Ground-state phase diagram of the Ising model on the strained honeycomb lattice

The infinite strained honeycomb lattice has sites (0,0), (0,2), repeated with periods (1,3) and (−1,3), with metric R² = 4x² + y². Each site has a spin σ = ±1, and H = Σ J σᵢσⱼ, counting each pair once, with couplings labelled by symmetry class.

class | R² | example | pairs per site
1 | 4 | (0,0) to (0,2) | 1/2
2 | 5 | (1,−1) to (0,0) | 1
4′ | 16 | (0,−4) to (0,0) | 1/2
6 | 29 | (0,0) to (1,5) | 1

Bound the ground-state energy per site, E₀, for all real J₁, J₂, J₄′ and J₆.

With spatial averages C = ⟨σᵢσⱼ⟩, the energy per site is E = (1/2)J₁C₁ + J₂C₂ + (1/2)J₄′C₄′ + J₆C₆. An inequality that holds in every state of a small cluster can be averaged over all the cluster's symmetry images. That makes it a linear constraint on these moments in any configuration, periodic or not. Below, a, b, c, … are the values on a cluster's sites, in order, and brackets give the classes of their pairs.

On the parallelogram a (1,−3), b (1,−1), c (0,0), d (0,2) [ab, cd in class 1; bc in 2; da in 6], one of a = b, b = c, c = d, d ≠ a must fail. Their failure rates obey 2(1 − C₁)/2 + (1 − C₂)/2 + (1 + C₆)/2 ≥ 1, or L₁ = 2 − 2C₁ − C₂ + C₆ ≥ 0.
On the parallelogram a (1,−1), b (1,−3), c (0,2), d (0,0) [ab, cd in 1; da in 2; bc in 6], one of a = b, b = c, c = d, d ≠ a must fail. Their failure rates obey 2(1 − C₁)/2 + (1 − C₆)/2 + (1 + C₂)/2 ≥ 1, or L₂ = 2 − 2C₁ + C₂ − C₆ ≥ 0.
On a (0,0), b (0,2), c (1,3), d (1,−1) [ab in 1; bc, da in 2; cd in 4′], one of a = b, b = c, c ≠ d, d = a must fail. Their failure rates obey (1 − C₁)/2 + 2(1 − C₂)/2 + (1 + C₄′)/2 ≥ 1, or L₃ = 2 − C₁ − 2C₂ + C₄′ ≥ 0.
On a (0,2), b (0,0), c (0,−4), d (1,−3) [ab in 1; cd in 2; bc in 4′; da in 6], one of a = b, b = c, c = d, d ≠ a must fail. Their failure rates obey (1 − C₁)/2 + (1 − C₄′)/2 + (1 − C₂)/2 + (1 + C₆)/2 ≥ 1, or L₄ = 2 − C₁ − C₂ − C₄′ + C₆ ≥ 0.
On a (0,0), b (0,2), c (1,−3), d (0,−4) [ab in 1; cd in 2; da in 4′; bc in 6], one of a = b, b = c, c = d, d ≠ a must fail. Their failure rates obey (1 − C₁)/2 + (1 − C₆)/2 + (1 − C₂)/2 + (1 + C₄′)/2 ≥ 1, or L₅ = 2 − C₁ − C₂ + C₄′ − C₆ ≥ 0.
On the sites of L₅, one of a = b, b = c, c ≠ d, d = a must fail. Their failure rates obey (1 − C₁)/2 + (1 − C₆)/2 + (1 + C₂)/2 + (1 − C₄′)/2 ≥ 1, or L₆ = 2 − C₁ + C₂ − C₄′ − C₆ ≥ 0.
On the sites of L₅, one of a = b, b ≠ c, c ≠ d, d ≠ a must fail. Their failure rates obey (1 − C₁)/2 + (1 + C₆)/2 + (1 + C₂)/2 + (1 + C₄′)/2 ≥ 1, or L₇ = 2 − C₁ + C₂ + C₄′ + C₆ ≥ 0.
On the sites of L₃, one of a = b, b ≠ c, c ≠ d, d ≠ a must fail. Their failure rates obey (1 − C₁)/2 + 2(1 + C₂)/2 + (1 + C₄′)/2 ≥ 1, or L₈ = 2 − C₁ + 2C₂ + C₄′ ≥ 0.
On a (0,0), b (1,−1), c (1,3), d (0,2) [da in 1; ab, cd in 2; bc in 4′], one of a = b, b = c, c = d, d ≠ a must fail. Their failure rates obey 2(1 − C₂)/2 + (1 − C₄′)/2 + (1 + C₁)/2 ≥ 1, or L₉ = 2 + C₁ − 2C₂ − C₄′ ≥ 0.
On a (1,−3), b (0,−4), c (0,0), d (0,2) [cd in 1; ab in 2; bc in 4′; da in 6], one of a = b, b = c, c ≠ d, d = a must fail. Their failure rates obey (1 − C₂)/2 + (1 − C₄′)/2 + (1 + C₁)/2 + (1 − C₆)/2 ≥ 1, or L₁₀ = 2 + C₁ − C₂ − C₄′ − C₆ ≥ 0.
On the sites of L₁₀, one of a = b, b ≠ c, c ≠ d, d ≠ a must fail. Their failure rates obey (1 − C₂)/2 + (1 + C₄′)/2 + (1 + C₁)/2 + (1 + C₆)/2 ≥ 1, or L₁₁ = 2 + C₁ − C₂ + C₄′ + C₆ ≥ 0.
On a (0,0), b (0,−4), c (1,−3), d (0,2) [da in 1; bc in 2; ab in 4′; cd in 6], one of a = b, b ≠ c, c ≠ d, d ≠ a must fail. Their failure rates obey (1 − C₄′)/2 + (1 + C₂)/2 + (1 + C₆)/2 + (1 + C₁)/2 ≥ 1, or L₁₂ = 2 + C₁ + C₂ − C₄′ + C₆ ≥ 0.
On a (1,−3), b (0,2), c (0,0), d (0,−4) [bc in 1; da in 2; cd in 4′; ab in 6], one of a = b, b ≠ c, c ≠ d, d ≠ a must fail. Their failure rates obey (1 − C₆)/2 + (1 + C₁)/2 + (1 + C₄′)/2 + (1 + C₂)/2 ≥ 1, or L₁₃ = 2 + C₁ + C₂ + C₄′ − C₆ ≥ 0.
On a (1,3), b (1,−1), c (0,0), d (0,2) [cd in 1; bc, da in 2; ab in 4′], one of a = b, b ≠ c, c ≠ d, d ≠ a must fail. Their failure rates obey (1 − C₄′)/2 + 2(1 + C₂)/2 + (1 + C₁)/2 ≥ 1, or L₁₄ = 2 + C₁ + 2C₂ − C₄′ ≥ 0.
On the parallelogram a (1,−1), b (0,0), c (0,2), d (1,−3) [bc, da in 1; ab in 2; cd in 6], one of a = b, b ≠ c, c ≠ d, d ≠ a must fail. Their failure rates obey (1 − C₂)/2 + 2(1 + C₁)/2 + (1 + C₆)/2 ≥ 1, or L₁₅ = 2 + 2C₁ − C₂ + C₆ ≥ 0.
On the parallelogram a (1,−3), b (0,2), c (0,0), d (1,−1) [bc, da in 1; cd in 2; ab in 6], one of a = b, b ≠ c, c ≠ d, d ≠ a must fail. Their failure rates obey (1 − C₆)/2 + 2(1 + C₁)/2 + (1 + C₂)/2 ≥ 1, or L₁₆ = 2 + 2C₁ + C₂ − C₆ ≥ 0.

These, with the obvious 1 + C₄′ ≥ 0, 1 − C₄′ ≥ 0, 1 + C₆ ≥ 0 and 1 − C₆ ≥ 0, enclose a polytope with 12 vertices. As E is linear, its least value at a vertex bounds E₀ from below.

vertex | k with Lₖ = 0 | C₁ | C₂ | C₄′ | C₆ | E
I | 1, 2, 3, 4, 5, 6, 9, 10 | 1 | 1 | 1 | 1 | (J₁ + 2J₂ + J₄′ + 2J₆)/2
II | 7, 8, 11, 12, 13, 14, 15, 16 | −1 | −1 | −1 | −1 | (−J₁ − 2J₂ − J₄′ − 2J₆)/2
III | 1, 2, 3, 5, 7, 8 | 1 | 0 | −1 | 0 | (J₁ − J₄′)/2
IV | 1, 2, 4, 6, 7, 8, 12, 14 | 1 | −1 | 1 | −1 | (J₁ − 2J₂ + J₄′ − 2J₆)/2
V | 3, 5, 9, 10, 11, 13, 15, 16 | −1 | 1 | −1 | 1 | (2J₂ + 2J₆ − J₁ − J₄′)/2
VI | 9, 10, 12, 14, 15, 16 | −1 | 0 | 1 | 0 | (J₄′ − J₁)/2
VII | 1, 3, 7, 11 | 1/3 | 1/3 | −1 | −1 | (J₁ + 2J₂ − 3J₄′ − 6J₆)/6
VIII | 6, 10, 14, 16 | −1/3 | −1/3 | 1 | 1 | (3J₄′ + 6J₆ − J₁ − 2J₂)/6
IX | 1, 3, 4, 9, 11, 15 | 0 | 1 | 0 | −1 | J₂ − J₆
X | 2, 6, 8, 13, 14, 16 | 0 | −1 | 0 | 1 | J₆ − J₂
XI | 2, 5, 8, 13 | 1/3 | −1/3 | −1 | 1 | (J₁ − 2J₂ − 3J₄′ + 6J₆)/6
XII | 4, 9, 12, 15 | −1/3 | 1/3 | 1 | −1 | (2J₂ + 3J₄′ − J₁ − 6J₆)/6

Periodic structures realize these:
I: σ = +1 everywhere.
II: σ = −1 only where y ≡ 0 mod 3 (2-site cell).
III: σ = −1 only where 3x − y ≡ 0, 10 mod 12 (4-site cell).
IV: σ = −1 only where x ≡ 0 mod 2 (4-site cell).
V: σ = −1 only where y ≡ 0, 5 mod 6 (4-site cell).
VI: σ = −1 only where x + y ≡ 0 mod 4 (4-site cell).
VII: σ = −1 only where y ≡ 0, 2, 8 mod 9 (6-site cell).
VIII: σ = −1 only where y ≡ 0, 5 mod 9 (6-site cell).
IX: σ = −1 only where y ≡ 0, 2, 3, 11 mod 12 (8-site cell).
X: σ = −1 only where y ≡ 0, 2, 5, 9 mod 12 (8-site cell).
XI: σ = −1 only where y ≡ 0, 2, 3, 5, 8, 15 mod 18 (12-site cell).
XII: σ = −1 only where y ≡ 0, 2, 3, 6, 14, 17 mod 18 (12-site cell).

As all 12 are realized, the bound is always exact. A realized vertex is a ground state wherever no adjacent vertex (in brackets) is lower, for example:
X: J₁ + 4J₂ + J₄′ ≥ 0 (I), J₁ + J₄′ + 4J₆ ≤ 0 (II), J₁ + J₄′ ≥ 4J₆ (IV), 4J₂ ≥ J₁ + J₄′ (V), 4J₂ + 3J₄′ ≥ J₁ (VIII), J₁ + 4J₂ ≥ 3J₄′ (XI).
XI: J₁ + 4J₂ + 3J₄′ ≥ 0 (I), J₁ + J₂ + 3J₆ ≤ 0 (II), J₁ + J₂ ≥ 3J₆ (III), 2J₂ ≥ J₁ (V), 3J₄′ ≥ J₁ + 4J₂ (X).
XII: J₁ + J₂ + 3J₆ ≥ 0 (I), J₁ + 4J₂ + 3J₄′ ≤ 0 (II), J₁ ≥ 2J₂ (IV), 3J₆ ≥ J₁ + J₂ (VI), J₁ + 4J₂ ≥ 3J₄′ (IX).

The last table starts from the box in which each moment has its own range, and admits the Lₖ by cluster size. It counts the region's vertices and those that a structure realizes. The searches whose results were kept took 0.03 s, with candidate clusters and inequalities already listed.

inequalities | vertices | realized | relative volume
none | 16 | 4 | 2.25
up to 4 sites | 12 | 12 | 1.00